Closed-form bounds for a benzenoid C₃₄H₂₀ hydrocarbon of eight rings in the Hubbard model

The molecule is C₃₄H₂₀, with the SMILES c1ccc2cc3cc4cc5c(ccc6c7cc8ccccc8cc7ccc56)cc4cc3cc2c1. Its 34 carbons, numbered in that order, have one π orbital each, and the 41 bonds are 1–2–…–27, 28–29–…–34, 1–34, 4–33, 6–31, 8–29, 10–27, 11–28, 14–27, 15–24 and 17–22. The Hamiltonian is H = −t Σ hᵢⱼ + U Σ nᵢ↑nᵢ↓, where hᵢⱼ = Σσ (c†ᵢσ cⱼσ + h.c.) hops along a bond. Here t = 1 and U = 1, so energies are in units of t.

We bracket E₀, the lowest energy of this finite lattice model with 34 π electrons, from the bond graph and its spectrum. Working figures are rounded, while bounds come from interval arithmetic.

Bounds are rounded outwards (lower ones down, upper ones up), and working figures to the nearest. Gaps and percentages come from the printed bounds.

The graph is bipartite, with the 17 atoms 1, 3, 5, 7, 9, 11, 13, 15, 17, 19, 21, 23, 25, 27, 29, 31 and 33 on one sublattice and 17 on the other, so by Lieb's theorem the ground state has spin 0. Its adjacency matrix A has no zero eigenvalues, and the eigenvalues are ±x, where y = x² solves y¹⁷ − 41y¹⁶ + 758y¹⁵ − … − 529 = 0. So x = 2.55586, 2.44656, 2.29408, 2.09622, 1.86355, 1.60167, 1.53747, 1.45222, 1.36992, 1.24717, 1.16699, 1.07479, 1, 0.81020, 0.68098, 0.44377 and 0.21875. Dropping the repulsion gives E₀ ≥ −2Σx ≥ −47.721.

At half filling the repulsion equals 0.5Σ(nᵢ − 1)². Shared equally among each atom's bonds, it leaves 41 dimers, whose lowest states are singlets at w/2 − √(w²/4 + 4), with w the mean of 1/degree over the two ends.

degrees | bonds | w | energy ≥
2 and 2 | 8 | 1/2 | −1.7656
2 and 3 | 24 | 5/12 | −1.8025
3 and 3 | 9 | 1/3 | −1.8403

These add up to −73.9475, worse than dropping the repulsion. Give each atom all of its repulsion and half of each hop. Its d neighbours act as one orbital with hopping √d/2, so that star's lowest energy is 0.25 − √(0.0625 + d). With 20 of degree 2 and 14 of degree 3, E₀ ≥ −20×1.1862 − 14×1.5000 = −44.7240.

Langer and Mattis's bound splits H − 8.5 by spin, into two copies of Tσ + 0.25Σsᵢ(nᵢσ − ½), where Tσ is one spin's hopping and sᵢ = 2nᵢ,−σ − 1 = ±1 is conserved. With s the diagonal matrix of those signs, each is at least −½tr√(A² + 0.0625 − 0.25(As + sA)). Changing sign on one sublattice reverses only the last term, so by concavity it can be dropped:
E₀ ≥ 8.5 − tr√(A² + 0.0625) ≈ 8.5 − 2(2.5681 + 2.4593 + 2.3077 + 2.1111 + 1.8802 + 1.6211 + 1.5577 + 1.4736 + 1.3925 + 1.2720 + 1.1935 + 1.1035 + 1.0308 + 0.8479 + 0.7254 + 0.5093 + 0.3322) = −40.2718, and the certified bound is E₀ ≥ −40.272.

From above, the free determinant has double occupancy 1/4 on each atom, so E₀ ≤ 8.5 − 2Σx ≤ −39.220.

The free determinant Φ can also be mixed with Σ(nᵢ↑ − ½)(nᵢ↓ − ½)Φ. Φ's bond orders pᵢⱼ = (sign A)ᵢⱼ run from 0.452 on 6–31 to 0.761 on 12–13. Before rounding, they have Σp⁴ = 5.5561 over all pairs and Σp³ = 8.6208 over bonds. By Wick's theorem the new state has norm² v = (34 + 2×5.5561)/16 = 2.8195, and lies (47.7204 + 2×8.6208)/(4v) = 5.7601 above Φ. This two-state mixture has about −39.2204 + 2.88005 − √(2.88005² + v), and gives E₀ ≤ −39.674.

With the two-state mixture, −40.272 ≤ E₀ ≤ −39.674, a gap of 1.5% of that state's binding energy from separate atoms. The ground state is also a trial state at any other U′, with energy E₀ + (U′ − 1)D, where D = Σ⟨nᵢ↑nᵢ↓⟩. Langer and Mattis's bound is −47.721 at U′ = 0 and −34.502 at U′ = 2, so (−34.502 + 39.674)/1 ≤ D ≤ (−39.674 + 47.721)/1. The mean double occupancy D/34 therefore lies between 0.152 and 0.237.